Relaxation rate of a birth–death process with saturable gain

A count n = 0, 1, 2, … rises by one at rate b(n) = 8(n + 1)/(n + 5) (saturable gain) and falls by one at rate d(n) = n + 0.5 min(n, 1) (decay + service). Bound the generator's gap Δ, with no cut-off on n.

Bounds are rounded outwards (lower ones down, upper ones up), and the constant B in Hardy's inequality is rounded up. Percentages come from the printed bounds.

For any observable f, the differences f(n+1) − f(n) decay under a tridiagonal matrix whose row n is −d(n), a(n) = b(n) + d(n+1), −b(n+1). Constants drop out, so its lowest level is Δ. A positive trial vector with successive ratios v(n) gives Chen's Barta-type bound Δ ≥ inf κ(n), κ = a(n) − d(n)/v(n−1) − b(n+1)v(n).
With v = 1, κ = (n² + 11n − 2)/[(n + 5)(n + 6)] for n ≥ 1, and runs 13/30, 5/21, 3/7, 5/9, 29/45, 39/55, …. Its least value is at n = 1, so Δ ≥ 5/21.

From π(n+1)/π(n) = b(n)/d(n+1), the equilibrium π runs 0.13, 0.14, 0.15, 0.15, 0.13, 0.10, 0.077, 0.052, 0.033, 0.019, 0.010, 0.0053, 0.0026, …, with median 3. Hardy's inequality gives Δ ≥ 1/(4B), where B is the largest product of a tail's probability and the resistance Σ1/(πb) between it and the median. From the unrounded π, the largest on each side are 0.270 × 4.65 for n ≤ 1 and 0.202 × 5.45 for n ≥ 6. So Δ ≥ 1/(4 × 1.26) ≥ 0.198.

To force κ ≥ x, take p(n) = b(n+1)v(n) from the pivots p(n) = a(n) − x − b(n)d(n)/p(n−1):
n | b | d | a | p at x = 0.56, rounded down | at 0.57, up
0 | 1.6 | 0 | 3.1 | 2.54 | 2.53
1 | 8/3 | 1.5 | 31/6 | 3.031 | 3.016
2 | 24/7 | 2.5 | 97/14 | 3.54 | 3.517
3 | 4 | 3.5 | 8.5 | 3.985 | 3.95
4 | 40/9 | 4.5 | 179/18 | 4.365 | 4.312
5 | 4.8 | 5.5 | 11.3 | 4.691 | 4.608
6 | 56/11 | 6.5 | 277/22 | 4.976 | 4.84
7 | 16/3 | 7.5 | 83/6 | 5.234 | 4.999
8 | 72/13 | 8.5 | 391/26 | 5.484 | 5.052
9 | 40/7 | 9.5 | 227/14 | 5.755 | 4.899
10 | 88/15 | 10.5 | 521/30 | 6.102 | 4.223
11 | 6 | 11.5 | 18.5 | – | 1.591
12 | 104/17 | 12.5 | 667/34 | – | −29.01
As p(10) ≥ b(11), continue with v = 1. Then κ(11 + j) − 0.56 ≥ (11j² + 363j + 2192)/[25(j + 16)(j + 17)] ≥ 0, so Δ ≥ 0.56. The pivot −29.01 shows that a finite block has a level at or below 0.57, so Δ ≤ 0.57.

The same two tests, with x optimized:
pivots kept | tail v | Δ ≥ | Δ ≤ | width over the best upper bound | seconds
3 | 1 | 0.363 | 1.35 | 175% | 0.1
6 | 1 | 0.510 | 0.771 | 46% | 0.1
9 | 1 | 0.5548 | 0.612 | 10% | 0.1
11 | 1 | 0.5612 | 0.579 | 3.2% | 0.1
14 | 1 | 0.56290 | 0.5648 | 0.34% | 0.1
17 | 1 | 0.563025 | 0.56315 | 0.022% | 0.09
20 | 1 | 0.563031 | 0.563037 | 0.0011% | 0.09

So 0.563031 ≤ Δ ≤ 0.563037, a width of 0.0011% of the upper bound. Hardy reaches 35% of that bound, and v = 1 reaches 42%. The test function n has ⟨b⟩/Var n ≈ 3.83/6.60, about 1.03 times that bound (uncertified).